Density-matrix bounds for performic acid (HOOCHO) as the C–O3 bond stretches, (8e, 7o)

The model geometry is planar Cs, with these bond lengths in Å: O1–O2 1.40; C–O2 1.32; C–O3 1.20; O1–H1 0.99; C–H2 1.10. Angles: O1–O2–C 113°, O3–C–O2 125°, H2–C–O2 108°, H1–O1–O2 103°. Dihedrals: O1–O2–C–O3 0°, H1–O1–O2–C 0°. From there C–O3 is set to r = 1.2, 1.4, 1.7, 2, 2.4 and 3 Å, the pieces moving rigidly. At each point H is the Coulomb Hamiltonian of 8 electrons in the 7 natural orbitals of a ¹A′ CASSCF/cc-pVDZ solution, with 12 inner orbitals (11 a′, 1 a″) kept full. This finite model is defined by its integrals in double precision, and its lower bounds say nothing about the continuum.

Orbitals at 1.2 Å (Cs labels; main atomic weights):
1 (a″): π(C–O2); O2 2p 83%, C 2p 15%
2 (a′): σ(C–O); O3 2p 37%, O2 2p 24%, C 2p 17%
3 (a′): σ(C–O); O2 2p 40%, O3 2p 28%, C 2p 28%
4 (a″): π(C–O3); O3 2p 70%, C 2p 23%
5 (a″): π*(C–O); C 2p 60%, O3 2p 28%
6 (a′): σ*(C–O); C 2s 39%, C 2p 18%, O2 2p 15%
7 (a′): σ*(C–O); C 2p 47%, O3 2p 14%, non-valence 17%

E(r) is H's lowest singlet eigenvalue, in millihartree (mEh) from −263.533 hartree. The correlation energy will mean its depth below the restricted Hartree–Fock solution of H that is reached from Φ, the closed-shell determinant of these orbitals with most weight in that state. How do the lower bounds hold up along this path, and do MP2 or coupled cluster fall below them?

Energy bounds are rounded outwards (lower ones down, upper ones up), and MP2, CCSD and CCSD(T) energies towards E. The bounds' gaps, and the percentages that follow, come from the printed numbers.

⟨H⟩ is linear in the one- and two-electron density matrices (the moments), so its minimum under conditions that every state obeys is a lower bound, here certified in interval arithmetic. The minimizing moments are called the optimum. With annihilators a, occupations n = a†a and their total N, ⟨B†B⟩ ≥ 0 for any linear combination B of monomials aa (D), a†a† (Q) or a†a (G). For aaa (T1) or a†aa (T2), the three-electron terms cancel in ⟨B†B + BB†⟩ ≥ 0. The moments are spin-invariant, and obey the sum rules ⟨X(N − 8)⟩ = ⟨XS_z⟩ = 0 for X = 1 or a†a.

Full CI gives the trial state Ψ (¹A′), which is numerically exact, so the gaps below are the lower bounds' own slack.
r | natural occupations | weight of Φ | correlation energy | E ≤
1.2 Å | 1.99 1.98 1.98 1.95 0.06 0.02 0.02 | 0.95 | 96.8 | −98.289
1.4 Å | 1.99 1.98 1.96 1.93 0.08 0.04 0.02 | 0.93 | 120 | −63.515
1.7 Å | 1.98 1.98 1.91 1.88 0.13 0.10 0.02 | 0.88 | 144 | 35.70
2 Å | 1.98 1.98 1.82 1.80 0.21 0.19 0.02 | 0.81 | 132 | 116.54
2.4 Å | 1.99 1.98 1.52 1.39 0.61 0.49 0.02 | 0.52 | 115 | 174.37
3 Å | 1.99 1.98 1.17 1.06 0.94 0.83 0.02 | 0.25 | 121 | 191.150

Lower bounds, with each gap as a share of the correlation energy:
r | DQ | DQG | DQG+T1 | DQG+T1+T2
1.2 Å | −337 (247%) | −103.70 (5.6%) | −100.197 (2.0%) | −98.566 (0.29%)
1.4 Å | −391 (273%) | −71.38 (6.6%) | −66.90 (2.8%) | −64.236 (0.60%)
1.7 Å | −454 (340%) | 21.89 (9.6%) | 28.63 (4.9%) | 33.34 (1.6%)
2 Å | −565 (516%) | 95.9 (16%) | 105.52 (8.3%) | 111.72 (3.7%)
2.4 Å | −680 (743%) | 153.2 (18%) | 165.43 (7.8%) | 169.48 (4.3%)
3 Å | −755 (782%) | 179.21 (9.9%) | 188.12 (2.5%) | 189.768 (1.1%)
mean seconds | 0.09 | 0.1 | 0.3 | 2.1

Next is the DQG optimum, uncertified. An eigenvalue is the least value of a condition's mean square over B with coefficients of norm 1 (– if above −10⁻⁵).
r | DQG gap | largest difference from Ψ's occupations | T1 eigenvalue | T2 eigenvalue | gap closed by T1
1.2 Å | 5.411 | 0.0064 | −0.0032 | −0.0046 | 65%
1.4 Å | 7.865 | 0.010 | −0.0060 | −0.0081 | 57%
1.7 Å | 13.81 | 0.021 | −0.013 | −0.019 | 49%
2 Å | 20.64 | 0.043 | −0.022 | −0.038 | 47%
2.4 Å | 21.17 | 0.10 | −0.069 | −0.099 | 58%
3 Å | 11.94 | 0.12 | −0.091 | −0.14 | 75%

At 1.2 Å, Ψ has the leading weights |2222000⟩ 0.953, |2220200⟩ 0.017, |2112011⟩ 0.0042 (digits are occupations of that point's natural orbitals, in order). The DQG optimum violates T2, for example on orbitals 3 [σ(C–O)], 4 [π(C–O3)], 5 [π*(C–O)] and 6, 7 [σ*(C–O)]. Take B₁ = a†₅↓a₇↑a₆↑, B₂ = a†₄↓a₆↑a₃↑ and B₃ = a†₄↓a₇↑a₃↑ (braces are anticommutators).
rounded mean of | Ψ | DQG
{B₁†, B₁} = (1−n₅↓)n₆↑n₇↑ + n₅↓(1−n₆↑)(1−n₇↑) = n₅↓ − n₅↓n₆↑ − n₅↓n₇↑ + n₆↑n₇↑ | 0.0213 | 0.0228
{B₂†, B₂} = n₃↑(1−n₄↓)n₆↑ + (1−n₃↑)n₄↓(1−n₆↑) | 0.0053 | 0.0053
{B₃†, B₃} = n₃↑(1−n₄↓)n₇↑ + (1−n₃↑)n₄↓(1−n₇↑) | 0.0061 | 0.0044
{B₁†, B₂} = −[n₆↑ + (1−n₆↑)]a†₄↓a†₇↑a₅↓a₃↑ = −a†₄↓a†₇↑a₅↓a₃↑ | −0.0034 | −0.0039
{B₁†, B₃} = [n₇↑ + (1−n₇↑)]a†₄↓a†₆↑a₅↓a₃↑ = a†₄↓a†₆↑a₅↓a₃↑ | 0.0049 | 0.0060
{B₂†, B₃} = [n₃↑(1−n₄↓) − (1−n₃↑)n₄↓]a†₆↑a₇↑ = (n₃↑ − n₄↓)a†₆↑a₇↑ | 0.0027 | 0.0040
For B = B₁ + 2B₂ − 2B₃, the last column gives ⟨B†B + BB†⟩ = 0.0228 + 4×0.0053 + 4×0.0044 − 4×0.0039 − 4×0.0060 − 8×0.0040 = −0.0100, against 0.0121 in Ψ. Alone, this 3×3 block gives E ≥ −103.60, closing 1.8% of the gap.

That optimum also violates T1, for example on orbitals 3 [σ(C–O)] and 6, 7 [σ*(C–O)]. For B = a₇↑a₆↑a₃↑, {B†, B} = n₃↑n₆↑n₇↑ + (1−n₃↑)(1−n₆↑)(1−n₇↑) = 1 − n₃↑ − n₆↑ − n₇↑ + n₃↑n₆↑ + n₃↑n₇↑ + n₆↑n₇↑ has the mean 0.0002 in Ψ, but −0.0008 in that optimum. Alone, this inequality gives E ≥ −103.61, closing 1.7% of the gap.

At 2.4 Å, where the DQG gap is largest in mEh, Ψ has the leading weights |2222000⟩ 0.524, |2211110⟩ 0.146, |2220200⟩ 0.135. The DQG optimum violates T1, for example on orbitals 3 [σ(C–O3)], 4 [π(C–O3)], 5 [π*(C–O)] and 6 [σ*(C–O3)]. Take B₁ = a₅↓a₄↑a₃↑ and B₂ = a₆↓a₆↑a₃↑.
rounded mean of | Ψ | DQG
{B₁†, B₁} = n₃↑n₄↑n₅↓ + (1−n₃↑)(1−n₄↑)(1−n₅↓) = 1 − n₃↑ − n₄↑ − n₅↓ + n₃↑n₄↑ + n₃↑n₅↓ + n₄↑n₅↓ | 0.011 | 0.004
{B₂†, B₂} = n₃↑n₆↑n₆↓ + (1−n₃↑)(1−n₆↑)(1−n₆↓) | 0.010 | −0.009
{B₁†, B₂} = [n₃↑ + (1−n₃↑)]a†₄↑a†₅↓a₆↓a₆↑ = a†₄↑a†₅↓a₆↓a₆↑ | 0.005 | −0.044
The last column's −0.009 for B₂ is already impossible, and the cross term makes it worse. For B = B₁ + B₂, ⟨B†B + BB†⟩ = 0.004 − 0.009 − 2×0.044 = −0.093, against 0.031 in Ψ. Alone, this 2×2 block gives E ≥ 154.55, closing 6.4% of the gap.

That optimum also violates T2, for example on orbitals 4 [π(C–O3)], 5 [π*(C–O)] and 6 [σ*(C–O3)]. Take B₁ = a†₅↓a₆↑a₅↑ and B₂ = a†₆↓a₅↑a₄↑.
rounded mean of | Ψ | DQG
{B₁†, B₁} = n₅↑(1−n₅↓)n₆↑ + (1−n₅↑)n₅↓(1−n₆↑) = n₅↓ − n₅↑n₅↓ + n₅↑n₆↑ − n₅↓n₆↑ | 0.010 | 0.007
{B₂†, B₂} = n₄↑n₅↑(1−n₆↓) + (1−n₄↑)(1−n₅↑)n₆↓ | 0.013 | −0.009
{B₁†, B₂} = [n₅↑ + (1−n₅↑)]a†₆↑a†₆↓a₅↓a₄↑ = a†₆↑a†₆↓a₅↓a₄↑ | 0.005 | −0.044
The last column's −0.009 for B₂ is already impossible, and the cross term makes it worse. For B = B₁ + B₂, ⟨B†B + BB†⟩ = 0.007 − 0.009 − 2×0.044 = −0.090, against 0.033 in Ψ. Alone, this 2×2 block gives E ≥ 154.49, closing 6.1% of the gap.

At 3 Å, Ψ has the leading weights |2222000⟩ 0.255, |2211110⟩ 0.231, |2220200⟩ 0.206. The DQG optimum violates T1, for example on orbitals 3 [σ(C–O3)], 4 [π(C–O3)], 5 [π*(C–O3)] and 6 [σ*(C–O3)]. Take B₁ = a₅↓a₄↑a₃↑ and B₂ = a₆↓a₆↑a₃↑.
rounded mean of | Ψ | DQG
{B₁†, B₁} = n₃↑n₄↑n₅↓ + (1−n₃↑)(1−n₄↑)(1−n₅↓) = 1 − n₃↑ − n₄↑ − n₅↓ + n₃↑n₄↑ + n₃↑n₅↓ + n₄↑n₅↓ | 0.036 | 0.007
{B₂†, B₂} = n₃↑n₆↑n₆↓ + (1−n₃↑)(1−n₆↑)(1−n₆↓) | 0.001 | −0.009
{B₁†, B₂} = [n₃↑ + (1−n₃↑)]a†₄↑a†₅↓a₆↓a₆↑ = a†₄↑a†₅↓a₆↓a₆↑ | 0.000 | 0.047
The last column's −0.009 for B₂ is already impossible, and the cross term makes it worse. For B = B₁ − B₂, ⟨B†B + BB†⟩ = 0.007 − 0.009 − 2×0.047 = −0.096, against 0.037 in Ψ. Alone, this 2×2 block, the better of two tried, gives E ≥ 179.73, closing 4.4% of the gap.

MP2, CCSD (iterated from the CISD amplitudes) and CCSD(T) are floating-point values for the same H, on the restricted Hartree–Fock solution that Φ relaxes to. A – means that the method was not run, the reference being too poor, or did not converge.
r | HOMO–LUMO gap (hartree) | MP2 | CCSD | CCSD(T)
1.2 Å | 0.82 | −80.2 | −96.62 | −97.87
1.4 Å | 0.67 | −41.7 | −60.1 | −62.58
1.7 Å | 0.56 | 80.0 | 43.3 | 37.48
2 Å | 0.56 | 185.2 | 125.6 | 119.4
2.4 Å | 0.53 | 247.0 | 182.2 | 175.57
3 Å | 0.48 | 275.9 | – | –
All the values shown lie above the upper bounds, and so above E.

One point's lower bound and another's upper bound enclose E(3 Å) − E(1.2 Å), which the trial energies put at 289.439.
conditions | at least | at most | width over that
DQG | 179.21 − (−98.289) = 277.499 | 191.150 − (−103.70) = 294.85 | 6.0%
DQG+T1 | 188.12 − (−98.289) = 286.409 | 191.150 − (−100.197) = 291.347 | 1.7%
DQG+T1+T2 | 189.768 − (−98.289) = 288.057 | 191.150 − (−98.566) = 289.716 | 0.57%
DQG proves that 1.2 Å is the lowest of these points in this orbital space, whereas DQ cannot rule out 1.4 Å, 1.7 Å, 2 Å, 2.4 Å or 3 Å.